Rydberg blockade on a 36-site patch of the maple-leaf lattice, at detuning Δ = 0.5

36 atoms sit on a triangular grid of spacing 1 (dots are empty):
   .   1   2   .   .   .
 .   .   3   4   .   .   .
   5   6   7   8   .   .
 .   9  10   .  11   .   .
   .  12  13  14  15  16
17  18  19  20  21   .  22
  23  24   .  25  26   .
 .  27  28   .   .   .   .
  29   .  30  31   .   .
 .  32   .  33   .   .   .
   .  34  35  36   .   .
A radius of 1.3 blockades 63 pairs. No such pair may be doubly excited. In units of half the Rabi frequency, H = −Σ σˣᵢ − Δk on the allowed configurations, where k counts excited atoms and Δ = 0.5. Bound the lowest energy E₀.

Bounds, including those on Hψ/ψ, ⟨k⟩ and the cliques' levels, are rounded outwards (lower ones down, upper ones up). Widths come from the printed bounds.

Keeping the blockade only inside the cliques {1,2,3}, {4,7,8}, {5,6,9}, {10,12}, {11,14,15}, {13,19,20}, {16,22}, {17,18,23}, {21,25,26}, {24,27,28}, {29}, {30,31}, {32,34}, {33,35,36} enlarges the space, which can only lower the energy. Each clique is then a superatom whose drive grows as √size, with lowest level −(0.5 + √(0.25 + 4×3))/2 = −2, −(0.5 + √(0.25 + 4×2))/2 > −1.687 and −(0.5 + √(0.25 + 4×1))/2 > −1.281, so E₀ ≥ −9×2 − 4×1.687 − 1.281 = −26.029. Keeping it inside the larger parts {1…18} and {19…36}, with 2316 and 4068 states, certified diagonalization gives E₀ ≥ −11.400 − 12.835 = −24.235.

Off-diagonal elements are ≤ 0, so E₀ ≥ min Hψ/ψ for any ψ > 0 (Barta). The N(k) configurations with k excitations leave at most F(k) atoms free to be excited. Take ψ = 0.69ᵏ. Then Hψ/ψ (last column) is lowest for an excited set that leaves the most free:
k | N | F | −k/0.69 − 0.5k − 0.69F ≥
0 | 1 | 36 | −24.84
1 | 36 | 34 | −25.41
2 | 567 | 31 | −25.29
3 | 5159 | 29 | −25.86
4 | 30,164 | 27 | −26.43
5 | 119,284 | 25 | −27
6 | 327,025 | 23 | −27.57
7 | 626,690 | 20 | −27.45
8 | 835,370 | 17 | −27.33
9 | 760,839 | 14 | −27.21
10 | 457,892 | 11 | −27.09
11 | 172,353 | 8 | −26.97
12 | 37,136 | 6 | −27.54
13 | 3942 | 3 | −27.42
14 | 158 | 0 | −27.29
So this ψ gives E₀ ≥ −27.57. From above, ψ = 0.7ᵏ weights the rows by N×0.49ᵏ ≈ 1, 17.6, 136, 607, 1739, 3369, 4526, 4250, 2776, 1239, 365, 67.4, 7.11, 0.370, 0.00727. The unrounded weights give ⟨k⟩ ≥ 6.317, so E₀ ≤ −(0.5 + 2/0.7)⟨k⟩ ≤ −21.20.

Now let ψ be any function of k. Barta gives E₀ ≥ −27.26 if every ratio r(k) = ψ(k+1)/ψ(k) has F(k)r(k) ≤ 27.26 − 0.5k − k/r(k−1). Rounding each down:
  r(0) = 27.26/36 → 0.7572
  r(1) = (27.26 − 0.5 − 1/0.7572)/34 → 0.7482
  r(2) = (27.26 − 1 − 2/0.7482)/31 → 0.7608
  r(3) = (27.26 − 1.5 − 3/0.7608)/29 → 0.7523
  r(4) = (27.26 − 2 − 4/0.7523)/27 → 0.7386
  r(5) = (27.26 − 2.5 − 5/0.7386)/25 → 0.7196
  r(6) = (27.26 − 3 − 6/0.7196)/23 → 0.6922
  r(7) = (27.26 − 3.5 − 7/0.6922)/20 → 0.6823
  r(8) = (27.26 − 4 − 8/0.6823)/17 → 0.6785
  r(9) = (27.26 − 4.5 − 9/0.6785)/14 → 0.6782
  r(10) = (27.26 − 5 − 10/0.6782)/11 → 0.6831
  r(11) = (27.26 − 5.5 − 11/0.6831)/8 → 0.7071
  r(12) = (27.26 − 6 − 12/0.7071)/6 → 0.7148
  r(13) = (27.26 − 6.5 − 13/0.7148)/3 → 0.8576
and finally 27.26 − 7 − 14/0.8576 ≈ 3.9 ≥ 0. This is a tridiagonal eigenproblem with squared off-diagonals (k+1)F(k) = 36, 68, 93, 116, 135, 150, 161, 160, 153, 140, 121, 96, 78, 42. Rayleigh's upper bound replaces F(k) by its mean (k+1)N(k+1)/N(k), giving 36, 63.0, 81.9, 93.5, 98.9, 98.7, 93.9, 85.3, 73.8, 60.2, 45.5, 31.0, 17.9, 7.86.

Barta's and Rayleigh's bounds, each optimized separately, with parameters counted after symmetry and widths relative to the 14.23 that driving provably gains below −7:
  ψ(k), from the two tridiagonal eigenvalues (14 parameters): [−27.26, −21.23], 42%
The larger parts do better from below, and narrow that to [−24.235, −21.23], 21%.

Elsewhere ψ(k) gives [−7.99, −7.36] at Δ = −4, [−23.48, −18.36] at Δ = 0, [−41.28, −33.48] at Δ = 2 and [−282.09, −280.39] at Δ = 20. For large Δ the ends approach −14Δ − 42/Δ and −14Δ − 7.86/Δ.